SiH₃ torsion in (chloromethyl)silane: the A–E splitting

The SiH₃ group of (chloromethyl)silane (SMILES [SiH3]CCl) turns about its Si–C bond. In cm⁻¹, on 2π-periodic functions,

H = −3.48 d²/dφ² + V, V = 879(1 − cos 3φ)/2 + 10(1 − cos 6φ)/2.

V was fitted to MP2/def2-TZVPP energies along a relaxed scan, and F = 3.48 comes from the reduced moment of inertia; the rounded numbers define H.

H mixes the waves exp(imφ) only within a class of m modulo 3. Let E_A and E_E be the lowest levels for m ≡ 0 and m ≡ 1, and bound δ = E_E − E_A. All claims are about this model, not about experiment.

Bounds, including derived ones, are rounded outwards (lower ones down, upper ones up). Widths, ratios and the difference of two Ritz values come from the printed numbers.

With c = cos 3φ, V = 449.5 − 439.5c − 10c² ≥ 0. The positive function exp(bc) has local energy Hψ/ψ = V + 31.32(bc − b²(1 − c²)). At b = 2.58 that is 241.0216 − 358.6944c + 198.4784c², least at c = 0.904, so by Barta's inequality both levels are at least 78.96.

In plane waves the diagonal is 3.48m² + 444.5, and m is coupled to m ± 3 by −219.75 and to m ± 6 by −2.5. For E_E keep the 7 waves m = −8, −5, −2, 1, 4, 7, 10, whose diagonal entries are 667.22, 531.5, 458.42, 447.98, 500.18, 615.02, 792.5. The lowest eigenvector of this block is about (0.129, 0.335, 0.546, 0.589, 0.423, 0.205, 0.065), and gives E_E ≤ 84.18.

Since V ≥ 0 and E_E ≤ 84.2, on the omitted waves H − E_E is at least the diagonal matrix 3.48m² − 84.2, which is 336.88 at m = −11, 503.92 at m = 13, 597.88 at m = −14 and 806.68 at m = 16, and larger beyond. Eliminating them (a Schur complement) therefore takes at most Σₘ H_am H_mb/(3.48m² − 84.2) from the block, as a matrix in a and b. The corners lose 219.75²/336.88 + 2.5²/597.88 = 143.36 at m = −8 and 219.75²/503.92 + 2.5²/806.68 = 95.837 at m = 10; the off-diagonal entries beside them lose 1.63 and 1.09, and the diagonal loses 0.0186 at m = −5 and 0.0124 at m = 7. With 80.15 subtracted from its diagonal, the lowered block has the positive pivots 443.7, 340.9, 235.0, 159.3, 110.3, 82.83, 0.38. So E_E ≥ 80.15.

Keeping more waves of least |m| in each class gives (fewer than 3 do not bound δ, and are left out):

waves | E_A | E_E | δ | width/final δ | time
3 | ≤ 147.9 | ≤ 150.7 | no bound | – | 4 ms
5 | [43, 94] | [−8, 96] | [−102, 53] | 1.6×10⁸ | 20 ms
7 | [81.12, 83.80] | [80.15, 84.18] | [−3.7, 3.1] | 6900000 | 30 ms
9 | [82.52, 82.65] | [82.49, 82.69] | [−0.16, 0.17] | 340000 | 40 ms
11 | [82.5751, 82.5788] | [82.5741, 82.5807] | [−0.005, 0.006] | 11000 | 70 ms
13 | [82.576197, 82.576265] | [82.57617, 82.57632] | [−0.00010, 0.00013] | 230 | 90 ms
15 | [82.57621296, 82.57621380] | [82.5762137, 82.5762157] | [−0.1×10⁻⁶, 2.8×10⁻⁶] | 3.0 | 100 ms
17 | [82.5762131140, 82.5762131211] | [82.576214094, 82.576214114] | [0.972×10⁻⁶, 1.000×10⁻⁶] | 0.028 | 200 ms
19 | [82.576213115105, 82.576213115148] | [82.57621409768, 82.57621409781] | [9.8253×10⁻⁷, 9.8271×10⁻⁷] | 0.00018 | 200 ms
21 | [82.5762131151102, 82.5762131151105] | [82.5762140977016, 82.5762140977023] | [9.825911×10⁻⁷, 9.825921×10⁻⁷] | 1.0×10⁻⁶ | 300 ms

With 3 waves the omitted floor, 125.28 at |m| = 6, is not above the rounded upper bound 147.9, so E_A has no Schur bound. Barta's bound misses E_A by 3.6, or 3700000 times δ, and the Schur bound overtakes it with 7 waves. The two levels' brackets separate with 17 waves. The difference of two Ritz values is no bound: with 13 waves it is 5.5×10⁻⁵. For (chloromethyl)silane the splitting is 29.457 to 29.458 kHz, 2.82×10⁻⁷ of the free rotor's value 3.48 cm⁻¹.

Changing one thing at a time:

change | waves | E_A | δ | lower end/9.825911×10⁻⁷
SiD₃ (F = 2.04) | 25 | [63.633, 63.634] | [1.262×10⁻⁹, 1.263×10⁻⁹] | 0.00128
SiT₃ (F = 1.55) | 29 | [55.616, 55.617] | [1.953×10⁻¹¹, 1.954×10⁻¹¹] | 1.99×10⁻⁵
cos 6φ term dropped | 19 | [80.953, 80.954] | [1.09707×10⁻⁶, 1.09714×10⁻⁶] | 1.12
coefficient 879 lowered to 750 | 19 | [76.353, 76.354] | [4.353×10⁻⁶, 4.354×10⁻⁶] | 4.43
coefficient 879 raised to 1000 | 21 | [88.019, 88.020] | [2.657×10⁻⁷, 2.658×10⁻⁷] | 0.270

Without the term in cos 6φ H is Mathieu's operator with q = 879/31.32 ≈ 28.0651. The deep-well formula 187.92·√(2/π)·q^(3/4)·exp(−4√q) gives 1.146×10⁻⁶, which is 1.04 times the certified 1.09707×10⁻⁶.

Gaps and ratios use the printed bounds unless stated. Intermediate decimals and uncertified values are each rounded from full precision. The final splitting is the row with 21 waves.